Spectral gap of a quantum graph with 14 vertices and 21 wires

The wires are CD, CF, DE, DF, EG, EH, GI of length 1; AB, AC, AD, BJ, BL, FG, FJ, HJ, HN, IK, IL, IM, KL, LM of length 2. The Hamiltonian is −d²/dx², with ψ continuous and outgoing slopes that add up to zero at each vertex, so λ₁ = 0. Bound the gap λ₂. Which wire's length matters most?

Bounds are rounded outwards (lower ones down, upper ones up). Percentages and ratios come from the printed bounds.

Cutting HN disconnects the graph, so rearrangement compares it only with an interval of the same length 35 (Nicaise): λ₂ ≥ π²/1225 ≥ 0.00805.

From above, take ψ linear on each wire, with A = −6, B = −1, C = −7, D = −6, E = −5, F = −6, G = 0, H = −7, I = 8, J = −6, K = 12, L = 10, M = 12, N = −9.

wire | ℓ | ∫ψ′² | ∫ψ | ∫ψ²
AB | 2 | 25/2 | −7 | 86/3
AC | 2 | 1/2 | −13 | 254/3
AD | 2 | 0 | −12 | 72
BJ | 2 | 25/2 | −7 | 86/3
BL | 2 | 121/2 | 9 | 182/3
CD | 1 | 1 | −13/2 | 127/3
CF | 1 | 1 | −13/2 | 127/3
DE | 1 | 1 | −11/2 | 91/3
DF | 1 | 0 | −6 | 36
EG | 1 | 25 | −5/2 | 25/3
EH | 1 | 4 | −6 | 109/3
FG | 2 | 18 | −6 | 24
FJ | 2 | 0 | −12 | 72
GI | 1 | 64 | 4 | 64/3
HJ | 2 | 1/2 | −13 | 254/3
HN | 2 | 2 | −16 | 386/3
IK | 2 | 8 | 20 | 608/3
IL | 2 | 2 | 18 | 488/3
IM | 2 | 8 | 20 | 608/3
KL | 2 | 2 | 22 | 728/3
LM | 2 | 2 | 22 | 728/3
all | 35 | 449/2 | −4 | 5563/3

With its mean removed, λ₂ ≤ (449/2)/(5563/3 − (−4)²/35) = 47145/389314 ≤ 0.1211.

On all such functions, ∫ψ′² − 0.12∫ψ² has the diagonal (1.26, 1.26, 2.34, 3.3, 2.88, 2.76, 2.34, 1.8, 2.22, 1.26, 0.84, 1.68, 0.84, 0.42) and the off-diagonals −1.02 for ℓ = 1 and −0.54 for ℓ = 2. Of its pivots 1.26, 1.03, 2.06, 2.19, 2.40, 0.736, 0.881, 0.454, −0.958, 17.3, 0.694, 1.08, 0.170, 0.0044, one is negative, so these functions' gap exceeds 0.12. The rest of a general ψ vanishes at the vertices, adds its energy without a cross term, and costs at least π²/4. By Cauchy–Schwarz, 1/λ₂ ≤ 1/0.12 + 4/π², so λ₂ ≥ 0.1144. Dividing the wires into equal elements, the same two arguments give:

length | nodes | lower | upper | width/upper | time
1 | 28 | 0.1157 | 0.1172 | 1.3% | 2 ms
1/2 | 63 | 0.11593 | 0.11629 | 0.31% | 4 ms
1/4 | 133 | 0.115984 | 0.116071 | 0.075% | 10 ms
1/8 | 273 | 0.115996 | 0.116018 | 0.019% | 50 ms

On a wire of length ℓ, a solution of energy k² is fixed by its end values, which allows an exact count. The number of levels below k² is Σ⌊kℓ/π⌋ plus the number of negative Gaussian pivots of the vertex matrix with diagonal Σ cot kℓ and off-diagonals −1/sin kℓ.

Here every kℓ is below π, so only the pivots count.

k | pivots, A to N | count
0.34058 | 3.70, 3.02, 6.04, 6.44, 7.07, 2.18, 2.63, 1.42, −2.15, 60.7, 2.04, 3.17, 0.501, 0.00036 | 1
0.34059 | 3.70, 3.02, 6.04, 6.44, 7.07, 2.18, 2.63, 1.41, −2.16, 60.6, 2.04, 3.17, 0.500, −9.9×10⁻⁵ | 2

The count alone gives 0.1159947 ≤ λ₂ ≤ 0.1160016, and its lower bound is 14 times the first one. The elements' best lower bound is sharper, so in all 0.115996 ≤ λ₂ ≤ 0.1160016.

Shortening a wire cannot lower λ₂. Here each in turn loses a length of 1/2.

wire | trial ψ at its vertices | new λ₂ ≥ | new λ₂ ≤ | change of midpoint
BL | −1, 10 | 0.12539 | 0.12540 | +8.1%
GI | 0, 8 | 0.13731 | 0.13732 | +18%
FG | −6, 0 | 0.11904 | 0.11905 | +2.6%
AB | −6, −1 | 0.11815 | 0.11816 | +1.9%
BJ | −1, −6 | 0.11825 | 0.11826 | +1.9%
EG | −5, 0 | 0.12350 | 0.12351 | +6.5%
IK | 8, 12 | 0.12014 | 0.12015 | +3.6%
IM | 8, 12 | 0.12014 | 0.12015 | +3.6%
EH | −5, −7 | 0.11857 | 0.11858 | +2.2%
HN | −7, −9 | 0.11814 | 0.11815 | +1.9%
IL | 8, 10 | 0.11902 | 0.11903 | +2.6%
KL | 12, 10 | 0.12014 | 0.12015 | +3.6%
LM | 10, 12 | 0.12014 | 0.12015 | +3.6%
AC | −6, −7 | 0.11728 | 0.11729 | +1.1%
CD | −7, −6 | 0.11726 | 0.11727 | +1.1%
CF | −7, −6 | 0.11731 | 0.11732 | +1.1%
DE | −6, −5 | 0.11758 | 0.11759 | +1.4%
HJ | −7, −6 | 0.11747 | 0.11748 | +1.3%
AD | −6, −6 | 0.11718 | 0.11719 | +1.0%
DF | −6, −6 | 0.11714 | 0.11715 | +0.99%
FJ | −6, −6 | 0.11711 | 0.11712 | +0.96%

Among these, the largest rise is 18%, for GI.